The ground-state spin of V₁₀ as a polyhedron of 4 triangles, 4 quadrilaterals and 1 hexagon

Sites 1, 6, 9, 10 are V³⁺ (s = 1); sites 2, 3, 4, 5, 7, 8 are V⁴⁺ (s = 1/2). H = Σ J Sᵢ·Sⱼ over 17 bonds (model values, cm⁻¹):
J = 200 on 2–3, 5–7
J = 120 on 2–8, 3–4, 4–5, 7–8
J = 60 on 1–2, 1–3, 4–9, 4–10, 5–6, 6–7, 8–9, 8–10
J = 30 on 1–10, 6–9, 9–10
Without diagonalizing, which total spin from 0 to 7 has the least energy E(S)? M is the total Sᶻ.

Bounds are rounded outwards (lower ones down, upper ones up). Differences and the percentage come from the printed bounds.

Lieb–Mattis fails on the loop 1–2–3–1, with its 3 antiferromagnetic bonds. A best collinear state turns 2, 4, 6, 7, 10 down and frustrates 1–3, 4–10, 6–7, 8–9, for an energy −550 + 2×120 = −310 and |M| = 0.

S(A) sums the spins on the sites A, and a ⊗ b → c gives the sizes of two spins and of their sum. In a coupled state Sᵢ acts as gᵢS(A) (projection theorem), with g = 1 at first. Joining A to B adds the energy K times the product S(A)·S(B), where K = Σ J gᵢgⱼ over the bonds between them:
  Align S(1,9) to 2: g = 1/2.
  Align S(3,8) to 1: g = 1/2.
  Align S(4,7) to 1: g = 1/2.
  Align S(6,10) to 2: g = 1/2.
  S(4,7) with S₅, 1 ⊗ 1/2 → 1/2: product (0.75 − 2 − 0.75)/2 = −1, K = 120×(1/2) + 200×(1/2) = 160, energy −160; g scales by (2 − 1)/0.75 = 4/3 and −1/3.
  S₂ with S(4,5,7), 1/2 ⊗ 1/2 → 1: product (2 − 0.75 − 0.75)/2 = 0.25, K = 0, energy 0; g scales by 1/2 and 1/2.
  S(2,4,5,7) with S(3,8), 1 ⊗ 1 → 0: product (0 − 2 − 2)/2 = −2, K = 200×(1/2)×(1/2) + 120×(1/2)×(1/2) + 2×120×(1/3)×(1/2) = 120, energy −240.
  S(1,9) with S(6,10), 2 ⊗ 2 → 0: product (0 − 6 − 6)/2 = −6, K = 3×30×(1/2)×(1/2) = 22.5, energy −135.
So min E ≤ −160 − 240 − 135 = −535, with S = 0. A matrix-product state certifies E(0) ≤ −585.49. Any sector with a lower bound above that is out.

Split H − 180M into solvable pieces, whose minima add up to a lower bound. M′ is a piece's own M:
  30 S₁·S₁₀ − 60M′ is least at 1 ⊗ 1 → 1: 30×(−1) − 60×1 = −90; likewise S₆·S₉
  18.75 S₂·S₃ − 18.75M′ is least at 1/2 ⊗ 1/2 → 0: 18.75×(−0.75) − 18.75×0 = −14.0625; likewise S₅·S₇
  41.25 S₂·S₈ − 41.25M′ is least at 1/2 ⊗ 1/2 → 0: 41.25×(−0.75) − 41.25×0 = −30.9375; likewise S₃·S₄, S₄·S₅ and S₇·S₈
  60.625 S₂·S(3,8) is least at 1/2 ⊗ 1 → 1/2: 60.625×(−1) = −60.625; likewise S₃·S(2,4), S₅·S(4,7) and S₇·S(5,8)
  3.125 S₄·S(3,5) is least at 1/2 ⊗ 1 → 1/2: 3.125×(−1) = −3.125; likewise S₈·S(2,7)
  7.5 S₄·S(3,5,9) is least at 1/2 ⊗ 2 → 3/2: 7.5×(−1.5) = −11.25; likewise S₄·S(3,5,10), S₈·S(2,7,9) and S₈·S(2,7,10)
  30 S(1,2,3)² − 120M′ is least at spin 1: 30×2 − 120×1 = −60; likewise S(5,6,7)²
  7.5 S(4,9,10)² − 22.5M′ is least at spin 1/2: 7.5×0.75 − 22.5×(1/2) = −5.625; likewise S(8,9,10)²
  37.5 S(4,8)·S(9,10) − 75M′ is least at 1 ⊗ 2 → 1: 37.5×(−3) − 75×1 = −187.5
Bonds in several pieces get their full J: 2×60.625 + 60 + 18.75 = 200 on 2–3; 60.625 + 41.25 + 2×7.5 + 3.125 = 120 on 2–8; 37.5 + 15 + 7.5 = 60 on 4–9; 2×15 = 30 on 9–10 (and bonds equivalent by symmetry). The pieces' fields total 120 + 60 = 180 on 1, 6; 120 + 41.25 + 18.75 = 180 on 2, 3, 5, 7; 75 + 2×41.25 + 22.5 = 180 on 4, 8; 75 + 60 + 2×22.5 = 180 on 9, 10. Subtract the squares' s(s+1) terms, 281.25. The sum is −2×90 − 2×14.0625 − 4×30.9375 − 4×60.625 − 2×3.125 − 4×11.25 − 2×60 − 2×5.625 − 187.5 − 281.25 = −1225.625, so at M = S, E(S) ≥ −1225.625 + 180S. That reaches −585.49 at S ≈ 3.56, and excludes S ≥ 4.

A moment bound minimizes ⟨H⟩ requiring only ⟨O†O⟩ ≥ 0 for spin polynomials O of a given degree (at degree 3, scalars and vectors on connected sites), and that S² acts as S(S+1) in the moments used. Optimality adds two facts about a sector's lowest state: ⟨[H, Sᵢ·Sⱼ×Sₖ]⟩ = 0, and ⟨[O, [H, O]]⟩ ≥ 0 for O = Σ c Sᵢ·Sⱼ. Certified bounds on E(S) (costs are for S = 0), with a dash where one wasn't run:
S | multiplets | degree 1 (16 moments, <0.1 s) ≥ | degree 2 (240, 0.2 s) ≥ | + optimality (240, 0.3 s) ≥ | + degree 3 (1037, 2 s) ≥ | trial ≤
0 | 102 | −929.90 | −599.14 | −595.85 | −585.93 | −585.49
1 | 250 | −905.30 | −581.75 | −577.76 | −565.28 | −561.95
2 | 276 | −855.68 | −534.91 | – | – | –
3 | 204 | −780.23 | −460.76 | – | – | –
The spins not listed are already excluded.

Degree 1 removes none; degree 2 removes S = 1, 2 and 3. E(0) is enclosed to 0.44 cm⁻¹ (0.075% of 585.49). So the ground state has S = 0, as the collinear state suggests. The lowest level of another spin lies between −565.28 + 585.49 = 20.21 and −561.95 + 585.93 = 23.98 cm⁻¹ higher.

Uncertified, symmetrized ⟨Sᵢ·Sⱼ⟩ at S = 0 in the last relaxation (trial state in brackets), for one bond of each symmetry class: −0.16 (−0.16) on 1–2, −1.86 (−1.86) on 1–10, −0.45 (−0.45) on 2–3, −0.41 (−0.41) on 2–8, −0.20 (−0.19) on 4–9, −0.46 (−0.45) on 9–10.